An image state outside a dielectric in a pressing field

The image charge is 0.5, and its plane lies β = 0.5 behind the wall, so v = 0.125/(z + 0.5). In atomic units H = −½ d²/dz² + V on the continuum z > 0, with a hard wall at 0 and V = −v + 0.0005z. Enclose E, the second level.

Bounds are rounded outwards (lower ones down, upper ones up), and coefficients so as to lower each tangent and raise the parabola. Gaps and percentages come from the printed numbers.

Near 0, v ≈ 0.25 − 0.5z, and far out v ≈ 0.125/z − 0.0625/z². Since V ≥ −0.125/z, the Coulomb level with one node, n = 2, gives E ≥ −0.125²/(2·2²) = −1/512. V is convex in 1/z, so it lies above its tangent at z = 16, 0.01577 − 0.2456/z. Hence E ≥ 0.01577 − 0.2456²/(2·2²) ≥ 0.00823. V is concave in z², so it lies below the parabola −0.00053 + 0.00001304z² that touches at z = 26. Its frequency is ω = √0.00002608, so E ≤ −0.00053 + 3.5ω ≤ 0.017345.

Some values, each from the unrounded v:
z | z·v | V | tangent | parabola
0.7 | 0.0729 | −0.104 | −0.335 | −5.24e-4
2 | 0.100 | −0.0490 | −0.107 | −4.78e-4
6 | 0.115 | −0.0162 | −0.0252 | −6.06e-5
10 | 0.119 | −0.00690 | −0.00879 | 7.74e-4
20 | 0.122 | 0.00390 | 0.00349 | 0.00469
30 | 0.123 | 0.0109 | 0.00758 | 0.0112
60 | 0.124 | 0.0279 | 0.0117 | 0.0464
100 | 0.124 | 0.0488 | 0.0133 | 0.130

Temple's E ≥ ⟨H⟩ − variance/(ρ − ⟨H⟩) needs a floor ρ under all but two levels. The tangent at z = 23, with n = 3, gives 0.02288 − 0.3843²/(2·3²) ≥ 0.01467. Counting nodes in a staircase below V gives ρ = 0.0215.

Lehmann's and Ritz's bounds from z (1 + αz)exp(−αz), with a geometric sequence of α chosen afresh in each row. The moments (uncertified) are Ritz's, and the variance is that of the mixture with the highest Temple bound. Gaps are relative to the last ⟨v⟩.
functions | first α | ratio | ⟨z⟩ | ⟨v⟩ | variance | lower | upper | gap/⟨v⟩ | seconds, given the α
2 | 0.15 | 1.2 | 23.0 | 0.00867 | 7.4e-6 | 0.01229 | 0.01319 | 0.11 | 0.02
3 | 0.11 | 1.2 | 23.1 | 0.00827 | 5.3e-6 | 0.01258 | 0.01305 | 0.058 | 0.02
4 | 0.2 | 1.2 | 22.1 | 0.00839 | 2.5e-6 | 0.01283 | 0.01305 | 0.027 | 0.02
6 | 0.2 | 1.2 | 23.1 | 0.00804 | 1.1e-7 | 0.012961 | 0.012975 | 0.0017 | 0.03
9 | 0.2 | 1.2 | 23.1 | 0.00805 | 7.8e-8 | 0.0129706 | 0.0129741 | 4.3e-4 | 0.04
13 | 0.1 | 1.3 | 23.0 | 0.00805 | 3.5e-9 | 0.01297240 | 0.01297278 | 4.7e-5 | 0.06
18 | 0.09 | 1.2 | 23.0 | 0.00805 | 2.2e-11 | 0.0129727165 | 0.0129727192 | 3.4e-7 | 0.08

So 0.0129727165 ≤ E ≤ 0.0129727192. Half of the variance comes from z < 5.0 with two functions, and from z < 0.67 with 18. Relative to ⟨v⟩, the earlier lower bounds fall short of the best upper one by 185% (Coulomb) and 59% (tangent).

Varying the pressing field:
the pressing field | tangent | parabola | lower | upper
0.000175 | 0.002387 | 0.007603 | 0.0045740 | 0.0045743
0.00035 | 0.00568 | 0.013196 | 0.0093582 | 0.0093585
0.0005 | 0.00823 | 0.017345 | 0.0129727 | 0.0129728
0.0007 | 0.0113 | 0.02235 | 0.0173675 | 0.0173680
0.0014 | 0.02063 | 0.03716 | 0.0306032 | 0.0306038